Weighted clusters for the spin-1/2 Heisenberg model on the bilayer triangular lattice, J = (1, 1)

Spins 1/2 sit on the infinite bilayer triangular lattice. Its 2D cell has two sites (A1, A2), and A1(1,0) is A1 shifted by (1,0) cells. Each cell's seven bonds form two symmetry classes:
class 1, J₁ = 1: A1–A1(1,0), A1–A1(0,1), A1–A1(1,−1), A2–A2(1,0), A2–A2(0,1), A2–A2(1,−1) (in a layer, making separate nets)
class 2, J₂ = 1: A1–A2 (rungs, making dimers)
H = Σ J Sᵢ·Sⱼ counts each bond once, with ħ = 1. Bound the ground-state energy per site, e.

Bounds are rounded outwards (lower ones down, upper ones up). Unless stated otherwise, gaps and percentages come from the printed numbers.

Let c₁, c₂ be the means of ⟨S·S⟩ over each class. Then e = 3c₁ + 0.5 c₂. Adding angular momenta shows 6c₁ + c₂ ≥ −9/4 on a seven-arm star (A1, A2, A1(1,0), A1(−1,0), A1(0,1), A1(0,−1), A1(1,−1), A1(−1,1)). Multiplying by 0.5 gives e ≥ −1.1250.

Any state bounds e from above. These repeat a unit along the given cell vectors, perhaps with commuting or disjoint gates on top, so that interval arithmetic can evaluate them on the infinite lattice.
optimized unit | repeated by | e ≤
six unentangled spins | (1,1) (1,−2) | −0.5 + 10⁻⁶
six spins with 21 commuting gates exp(−iθSᶻSᶻ), one a bond, in local axes | (1,1) (1,−2) | −0.6309
one 16-site and one 2-site cluster | (3,0) (0,3) | −0.6085
one 12-site cluster joined by three 4-site gates | (3,−3) (1,1) | −0.6472

For Anderson's cluster bound, spread one cell's total couplings, 6 for c₁ and 1 for c₂, over the matching terms in a cluster, to make an operator W. Averaged over its symmetry copies, ⟨W⟩ = 2e in the ground state, so e ≥ λ/2 for its lowest eigenvalue λ. The weights can be tuned, and other terms added with weights that cancel over equivalent places, since neither changes that average. These are six of 44 clusters tried with tuned weights, each the best trade-off of bound and simplicity in its size range, except V, picked as a weaker contrast:
I, a class-1 bond with three of its ten neighbours: A1, A1(1,0), A2, A1(0,1), A1(1,−1)
II, A1 with its seven neighbours: A1, A2, A1(1,0), A1(−1,0), A1(0,1), A1(0,−1), A1(1,−1), A1(−1,1)
III, A1 with its seven neighbours and three further sites: A1, A1(−1,0), A1(0,−1), A1(−1,1), A1(1,0), A1(0,1), A1(1,−1), A2, A2(−1,0), A2(0,−1), A2(−1,1)
IV, a class-1 bond with its ten neighbours and one further site: A1, A1(1,0), A1(0,1), A1(1,−1), A1(0,−1), A1(−1,1), A1(−1,0), A1(1,1), A1(2,−1), A1(2,0), A2, A2(1,0), A2(−1,0)
V, A1 with six of its seven neighbours and six further sites: A1, A1(1,0), A1(−1,0), A1(0,1), A1(0,−1), A1(1,−1), A1(−1,1), A2(1,0), A2(−1,0), A2(0,1), A2(0,−1), A2(1,−1), A2(−1,1)
VI, a class-1 bond with its ten neighbours and four further sites: A1, A1(1,0), A1(0,1), A1(1,−1), A2, A2(1,0), A2(0,1), A2(1,−1), A1(−1,0), A1(2,0), A2(−1,0), A2(2,0), A1(0,−1), A1(1,1), A1(−1,1), A1(2,−1)

The table has certified lower bounds on e, with the number of free weights in brackets. The gap is from a row's best bound to the best trial state's energy, relative to that energy's magnitude, 0.6472.
cluster | sites | bonds by class | equal weights | tuned weights | added pair terms | added four-site terms | gap | seconds
I | 5 | 5+1 | −1.1534 | −0.9035 (2) | −0.8962 (3) | −0.8725 (4) | 35% | <0.1
II | 8 | 12+1 | −1.0757 | −0.7758 (1) | none free | none free | 20% | 0.2
III | 11 | 17+4 | −0.9276 | −0.7683 (11) | −0.7605 (27) | not run | 18% | 1
IV | 13 | 21+3 | −0.9493 | −0.7617 (14) | −0.7428 (40) | not run | 15% | 6
V | 13 | 18+6 | −1.0398 | −0.8271 (2) | −0.8269 (5) | −0.7858 (75) | 21% | 27
VI | 16 | 26+6 | −0.8855 | −0.7529 (10) | −0.7344 (32) | not run | 13% | 35
On VI, tuned weights close 56% of the gap from −0.8855 and added pair terms 7.8%. The 11 sites of III beat the 13 of V by 0.0253.

Number the sites of VI from 1 to 16. Each row's terms share its weight evenly.
for | terms | equal weight | mean in a ground state of that W | tuned weight
c₁ | 1–2 | 3/13 | −0.392 | 0.73
c₁ | 1–3, 1–4, 2–3, 2–4 | 12/13 | −0.118 | 1.95
c₁ | 1–9, 2–10 | 6/13 | −0.077 | 0.7
c₁ | 1–13, 1–15, 2–14, 2–16 | 12/13 | −0.132 | 1.42
c₁ | 3–14, 3–15, 4–13, 4–16 | 12/13 | −0.349 | 0.51
c₁ | 5–6 | 3/13 | 0.115 | 0.08
c₁ | 5–7, 5–8, 6–7, 6–8 | 12/13 | −0.337 | 0.17
c₁ | 5–11, 6–12 | 6/13 | −0.464 | 0.03
c₁ | 9–13, 9–15, 10–14, 10–16 | 12/13 | −0.377 | 0.41
c₂ | 1–5, 2–6 | 1/3 | −0.152 | 0.81
c₂ | 3–7, 4–8 | 1/3 | −0.285 | 0.12
c₂ | 9–11, 10–12 | 1/3 | −0.299 | 0.07
Equal weights let c₁ be −0.464 on 5–11 but 0.115 on the equivalent 5–6. Tuning gives these two terms the weights 0.015 and 0.080, and both means become −0.184 in a mixture of the tuned W's lowest states. For total Sᶻ = 0, 1, 2, 3, 4, W's lowest levels are −1.5058, −1.5058, −1.4678, −1.4160, −1.3559, and no other sector goes below the least of them. With these rounded weights, interval Cholesky factorization proves W ≥ −1.5059, so e ≥ −0.7530. The table's −0.7529 comes from a separate certificate, with the weights tuned to seven decimals.

That optimum still tells apart operators that the lattice makes equivalent. Added terms equalize the sets (a), (b) and (c) in turn, each the best of up to four tried, using 15 of the 22 further free weights.
set | added terms | mean just before its turn | weight
(a) | S·S on 1–10, 2–9 | −0.035 | 0.212
(a) | S·S on 3–13, 3–16, 4–14, 4–15 | −0.100 | 0.027
(a) | S·S on 5–12, 6–11 | −0.043 | −0.005
(a) | S·S on 13–16, 14–15 | −0.176 | −0.234
(b) | S·S on 1–6, 2–5 | 0.119 | 0.169
(b) | S·S on 1–7, 1–8, 2–7, 2–8 | 0.116 | −0.296
(b) | S·S on 1–11, 2–12 | 0.128 | −0.219
(b) | S·S on 3–5, 3–6, 4–5, 4–6 | 0.119 | 0.256
(b) | S·S on 5–9, 6–10 | 0.132 | 0.253
(b) | S·S on 5–13, 5–15, 6–14, 6–16 | 0.122 | 0.234
(b) | S·S on 7–14, 7–15, 8–13, 8–16 | 0.101 | −0.118
(b) | S·S on 11–13, 11–15, 12–14, 12–16 | 0.059 | −0.279
(c) | S·S on 1–14, 1–16, 2–13, 2–15 | 0.179 | −0.405
(c) | S·S on 3–4 | 0.204 | 0.086
(c) | S·S on 3–9, 3–10, 4–9, 4–10 | 0.212 | 0.21
(c) | S·S on 7–8 | 0.229 | 0.03
(c) | S·S on 7–11, 7–12, 8–11, 8–12 | 0.218 | 0.064
(c) | S·S on 13–15, 14–16 | 0.226 | 0.015
The twelve earlier weights are now 0.873, 1.837, 0.81, 1.64, 0.239, 0.086, 0.163, 0.092, 0.26, 0.984, 0.004, 0.012. With this rounding, W ≥ −1.4726, so e ≥ −0.7363, a gain of 0.0167. With unrounded weights, the three steps bring 53%, 24% and 23% of the gain. The table's −0.7344 comes from a separate certificate, with all 32 free weights tuned to seven decimals.

The best lower bound is the table's entry for VI with added pair terms, whose certificate isn't printed. So −0.7344 ≤ e ≤ −0.6472, which is 0.1472 to 0.2344 below the unentangled state's −0.5. Diagonalizing 18 sites with periods (3,0) (0,3) gives an uncertified −0.7174.
uncertified mean | optimum of cluster VI | best trial state | difference × coefficient in e
c₁ | −0.1780 | −0.1496 | 0.0852
c₂ | −0.4008 | −0.3972 | 0.0018
The last column adds up to 0.0870, which differs from cluster VI's gap of 0.0872 owing to rounding.

Retuning cluster IV, without added terms, at other values of J₂ gives these bounds, beside its uncertified means:
J₂ | e ≥ | c₁ | c₂
0.25 | −0.6397 | −0.20 | −0.20
0.5 | −0.6706 | −0.20 | −0.29
0.75 | −0.7120 | −0.19 | −0.37
1.25 | −0.8182 | −0.17 | −0.48
1.5 | −0.8804 | −0.16 | −0.52
2 | −1.0178 | −0.15 | −0.58
Used as a trial state at another J₂, the original ground state has energy e + (0.5 c₂)(J₂ − 1), which can't be below that row's bound. Since e ≤ −0.6472, J₂ = 2 gives c₂ ≥ (−1.0178 + 0.6472)/0.5 ≥ −0.742 and J₂ = 0.25 gives c₂ ≤ (−0.6397 + 0.6472)/(−0.375) ≤ −0.020.